Bose–Hubbard model on the square-kagome lattice at filling 1/2

Each site of the infinite square-kagome lattice (a square array of squares of A sites, whose facing sides form triangles with a shared tip B) holds any number of bosons, n = b†b. An A site (2/3 of all) has 2 square bonds and 2 tip bonds, and a B site has 4 tip bonds.
H = −Σ_square K_ij − Σ_tip K_ij + Σ u_i, with K_ij = b_i†b_j + h.c. and u = 4n(n − 1), to which B sites add −4n.
Bound e, the lowest energy per site at mean density ⟨n⟩ = 1/2.

Bounds and percentage ranges are rounded outwards (lower ends down, upper ends up). Gaps and other percentages come from the printed numbers.

Anderson's bound writes H as a sum of overlapping cluster Hamiltonians h, each at least its lowest level. A chemical potential handles the density: replacing u by v = u + 3n shifts e by 1.5. Each h conserves N = Σ n, so small N can be diagonalized (levels at or near the minimum are rounded down, to certified floors). For the tail of large N, h is bounded by a sum of one-site floors, since ±K_ij ≤ n_i + n_j.
A square bond has h = −K₁₂ + ¼(v₁ + v₂). On |1, 1⟩, |2, 0⟩ (symmetrized) it is [3/2, −2; −2, 7/2]. For N = 0…2 the lowest levels are 0, −0.2501, 0.264. For whole n the floor is n² − 1.25n ≥ 2n − 2.5 on each end, so h ≥ 2N − 5, which is at least 1 from N = 3 on.
A tip bond, from A to B, has h = −K₁₂ + ¼v₁ + ¼v₂. On |0, 2⟩, |1, 1⟩, |2, 0⟩ it is [3/2, −√2, 0; −√2, 1/2, −√2; 0, −√2, 7/2]. For N = 0…2 the lowest levels are 0, −0.8681, −0.823. For whole n the floor is n² − 1.25n ≥ n − 1.25 on A and n² − 2.25n ≥ n − 2.5 on B, so h ≥ N − 3.75, which is at least −0.75 from N = 3 on.
So e ≥ −1.5 + 2/3 × (−0.2501) + 4/3 × (−0.8681) ≥ −2.825.

For the star of bonds around an A site, let h be 0.53u + 1.64n at the centre, plus the mean of 0.17u + 0.77n − K over its 2 square neighbours, plus the mean of 0.185u + 0.715n − 0.86K over its 2 tip neighbours. For N = 0…7 the lowest levels are 0, −0.312, −0.4768, −0.4776, −0.317, 0.006, 0.497, 1.153. For whole n the floor is 2.12n² − 2.34n ≥ 0.45n − 0.67 on the centre, 0.34n² − 0.455n ≥ 0.45n − 0.565 on each of 2 tips and 0.37n² − 0.8125n ≥ 0.45n − 1.045 on each of 2 tips, so h ≥ 0.45N − 3.89, which is at least −0.29 from N = 8 on.
For the star of bonds around a B site, let h be 0.63u + 1.85n at the centre, plus the mean of 0.6u + 1.74n − 2.28K over its 4 tip neighbours. For N = 0…6 the lowest levels are 0, −1.384, −1.6633, −1.661, −1.426, −0.94, −0.131. For whole n the floor is 2.52n² − 5.47n ≥ 1.05n − 4 on the centre and 0.6n² − 0.735n ≥ 1.05n − 1.185 on each of 4 tips, so h ≥ 1.05N − 8.74, which is at least −1.39 from N = 7 on.
The stars add up to H with u replaced by u + 3.28n, so e ≥ −1.64 + 2/3 × (−0.4776) + 1/3 × (−1.6633) ≥ −2.513.

Trial states bound e from above. The best Gutzwiller product of one-site states that was found has probabilities P(0), P(1), … ≈ 0.676, 0.305, 0.018, 0.001, <0.001, … with |⟨b⟩| = 0.56 on A, and 0.270, 0.647, 0.081, 0.002, <0.001, … with |⟨b⟩| = 0.76 on B. From its unrounded amplitudes, on-site energy −0.752 and hopping −1.573 give e ≤ −2.325. Products of clusters of 2 sites, holding 1/4 of the square bonds and 1/4 of the tip bonds, give −2.337. Those of 3 sites, holding 1/2 of the square bonds and 1/2 of the tip bonds, give −2.355.

In the table, a cluster's bonds first have equal weights within a class, each with its share of its ends. Then each u, n and bond gets its own weight. The chemical potential is optimized for every entry. Sectors up to the listed N (lower for a row's smaller clusters) are certified one by one, on symmetric states, which hold the lowest level by Perron–Frobenius. A double star is a bond and every bond that touches it. A star's rim is the bonds among its tips. 'With all neighbours' adds every adjacent site, and all bonds among them. Gaps from the reweighted bounds to −2.355 are relative to T = 1.57, the size of the hopping energy in the cluster product.
clusters | sites | N ≤ | states in the largest sector | e ≥ (equal) | e ≥ (reweighted) | gap | seconds
bonds | 2, 2 | 24 | 25 | −2.825 | −2.754 | 25% | 0.1
triangles | 3 | 5 | 12 | −2.590 | −2.590 | 15% | 0.03
4-rings + tip bonds | 4, 2 | 6 | 16 | −2.728 | −2.727 | 24% | 0.05
stars | 5, 5 | 8 | 175 | −2.521 | −2.513 | 10% | 0.2
stars with their rims | 5, 5 | 8 | 255 | −2.536 | −2.512 | 10% | 0.4
double stars | 7, 7 | 12 | 11088 | −2.495 | −2.476 | 7.7% | 15
bonds with all neighbours | 7, 7 | 10 | 4900 | −2.503 | −2.476 | 7.7% | 6
triangles with all neighbours | 9 | 16 | 220935 | −2.478 | −2.455 | 6.4% | 220

Once averaged over the lattice's symmetries, a state has the same ⟨n⟩, ⟨u⟩ and ⟨K⟩ throughout each class, and reweighting exploits that. The optimum of the equally weighted triangles with all neighbours has these uncertified averages:
part | averages | its best share of the class's u or K
α: 2 A sites of degree 4 | ⟨n⟩ = 0.33, ⟨u⟩ = 0.12 | 0.77
β: 1 B site of degree 4 | ⟨n⟩ = 0.82, ⟨u⟩ = −2.70 | 0.78
γ: 2 A sites of degree 3 | ⟨n⟩ = 0.32, ⟨u⟩ = 0.09 | 0.09
δ: 2 B sites of degree 2 | ⟨n⟩ = 0.84, ⟨u⟩ = −2.83 | 0.22
ε: 2 A sites of degree 2 | ⟨n⟩ = 0.36, ⟨u⟩ = 0.11 | 0.14
1 square bond α–α | ⟨K⟩ = 0.61 | 0.44
2 tip bonds α–β | ⟨K⟩ = 0.86 | 0.48
2 square bonds α–γ | ⟨K⟩ = 0.62 | 0.56
2 tip bonds α–δ | ⟨K⟩ = 0.90 | 0.25
2 tip bonds β–ε | ⟨K⟩ = 0.95 | 0.27
2 tip bonds γ–δ | ⟨K⟩ = 0.92 | <0.01
1 square bond γ–γ | ⟨K⟩ = 0.57 | <0.01
1 square bond ε–ε | ⟨K⟩ = 0.70 | <0.01
After reweighting, ⟨u⟩ = 0.11 on A sites, ⟨u⟩ = −2.73 on B sites, ⟨K⟩ = 0.63 to 0.64 on square bonds and ⟨K⟩ = 0.90 on tip bonds. Leaving the weights of n, of u or of the bonds unoptimized gives −2.470, −2.470 or −2.476. With all weights free, also making equivalent sites agree on every P(n) up to n = 4 adds nothing visible. At the reweighted optimum (−2.455) the 9-site cluster has N = 4 and 5 with weights 0.50 and 0.50. Thus −2.455 ≤ e ≤ −2.355, and the Gutzwiller bound is too high by 1.9% to 8.3% of T.

With the hopping scaled by s, using reweighted bonds with all neighbours:
s | e ≥ | Gutzwiller e ≤ | its largest |⟨b⟩|
1/4 | −1.483 | −1.445 | 0.45
1/2 | −1.745 | −1.654 | 0.56
3/4 | −2.085 | −1.955 | 0.71
5/4 | −2.898 | −2.734 | 0.78
3/2 | −3.340 | −3.168 | 0.79
2 | −4.261 | −4.076 | 0.79
As e is concave in s, the true hopping energy at s = 1 is at least (−4.261 + 2.355)/1 = −1.906 and at most (−2.355 + 1.745)/0.5 = −1.22.